A strict-correlation bound on the ground state of four electrons hopping on 8 sites of a triangular lattice

A finite lattice model has four spin-polarized electrons, at most one per site. Along two unit vectors at 60°, the sites are A (2,0), B (1,1), C (2,1), D (0,2), E (1,2), F (2,2), G (0,3), H (1,3):

    A
   B C
  D E F
   G H

The Coulomb pair energy 120/r is rounded to w = 120, 69, 60, 45 at squared distances r² = 1, 3, 4, 7. An attraction −w to each of C and H (−170 on the site itself) gives the rounded site energies v = A −165, B −180, C −239, D −138, E −240, F −240, G −180, H −239. With n_i counting the particles on site i, the Hamiltonian is Ĥ = T + Σ v_i n_i + W, where W is the total repulsion and T hops with amplitude −t = −50 along the bonds AB, AC, BC, BD, BE, CE, CF, DE, DG, EF, EG, EH, FH, GH. E₀ is its lowest eigenvalue.

Bounds are rounded outwards (lower ones down, upper ones up). Gaps come from the printed numbers.

The pair energies are
    B   C   D   E   F   G   H
A 120 120  60  69  60  45  45
B     120 120 120  69  69  60
C          69 120 120  60  69
D             120  60 120  69
E                 120 120 120
F                      69 120
G                         120

Upper bounds. Without hopping, the best configuration (list of occupied sites) is ADFH, with repulsion 60 + 60 + 45 + 60 + 69 + 120 = 414 and site energy −782, so E₀ ≤ −368. A trial vector from diagonalizing 70 states gives E₀ ≤ −619.40, with ⟨n⟩ = A 0.77, B 0.28, C 0.40, D 0.44, E 0.29, F 0.66, G 0.38, H 0.78. Gaps are relative to the 251.40 that hopping gains.

Lower bounds. For any potential u, Ĥ = (T + Σ (v_i + u_i) n_i) + (W − Σ u_i n_i). The first part describes free fermions, and is at least the sum of its lowest filled levels, which are rounded down here. The second is classical, and is at least its minimum over the 70 configurations.
1. Take u = 0. The filled levels sum to −408.42 − 287.26 − 250.80 − 188.00 = −1134.48. The classical minimum is 414, at ADFG (tied with ADFH). So E₀ ≥ −720.48 (gap 40%).
2. Take u = −v, which leaves bare hopping. The filled levels sum to −189.22 − 80.44 − 50.00 + 14.07 = −305.59. The classical minimum is 414 − 782 = −368, at ADFH. So E₀ ≥ −673.59 (gap 22%).
3. Take the mean field of the trial occupations, Σ_{j≠i} w_ij ⟨n_j⟩, rounded and shifted: u = (0, 127, 127, 61, 186, 75, 85, 49). The filled levels sum to −302.01 − 220.24 − 165.81 − 138.38 = −826.44. The classical minimum is 609 − 525 = 84, at BCEG. So E₀ ≥ −742.44 (gap 49%).
4. Maximize over u, which is Kohn–Sham theory with the strictly correlated functional, and round: u = (0, 66, 76, 7, 118, 58, 7, 49). The filled levels sum to −340.49 − 243.72 − 210.03 − 152.22 = −946.46. The classical minimum is 432 − 132 = 300, at ACDH (tied with ACEH, ADFH, AEFG, BCEH, BCFG and BCGH). So E₀ ≥ −646.46 (gap 11%).

Before u is rounded, mixtures of the free ground states and of the classical minima share one density, A 0.72, B 0.28, C 0.41, D 0.44, E 0.29, F 0.64, G 0.49, H 0.72 (uncertified; rounding makes them total 3.99). The determinant of the filled levels is itself a trial state, with energy at most −614.3. The gap of 27.06 has two sources: the trial vector lies 4.16 above step 4's sum of levels and 22.90 above its classical minimum. Eight of the vector's likeliest configurations are
configuration | repulsion W | Σu | W − Σu above its minimum | probability
ADFH | 60 + 60 + 45 + 60 + 69 + 120 = 414 | 114 | 0 | 0.129
ACDH | 120 + 60 + 45 + 69 + 69 + 69 = 432 | 132 | 0 | 0.077
AEFH | 69 + 60 + 45 + 120 + 120 + 120 = 534 | 225 | 9 | 0.076
ABFH | 120 + 60 + 45 + 69 + 60 + 120 = 474 | 173 | 1 | 0.057
ACGH | 120 + 45 + 45 + 60 + 69 + 120 = 459 | 132 | 27 | 0.054
AFGH | 60 + 45 + 45 + 69 + 120 + 120 = 459 | 114 | 45 | 0.053
CDFH | 69 + 120 + 69 + 60 + 69 + 120 = 507 | 190 | 17 | 0.045
ABFG | 120 + 60 + 45 + 69 + 69 + 69 = 432 | 131 | 1 | 0.041

Changing the hopping, with u optimized anew and each gap relative to that hopping's gain:
t | E₀ ≥, with u = 0 | E₀ ≥, best u | E₀ ≤ | gap
2 | −544.4 | −372.51 | −370.43 | 86%
8 | −549.8 | −401.52 | −391.71 | 41%
20 | −579.5 | −469.80 | −450.66 | 23%
50 | −720.5 | −646.46 | −619.40 | 11%
80 | −891.1 | −825.84 | −796.42 | 6.9%
200 | −1611.7 | −1554.57 | −1521.26 | 2.9%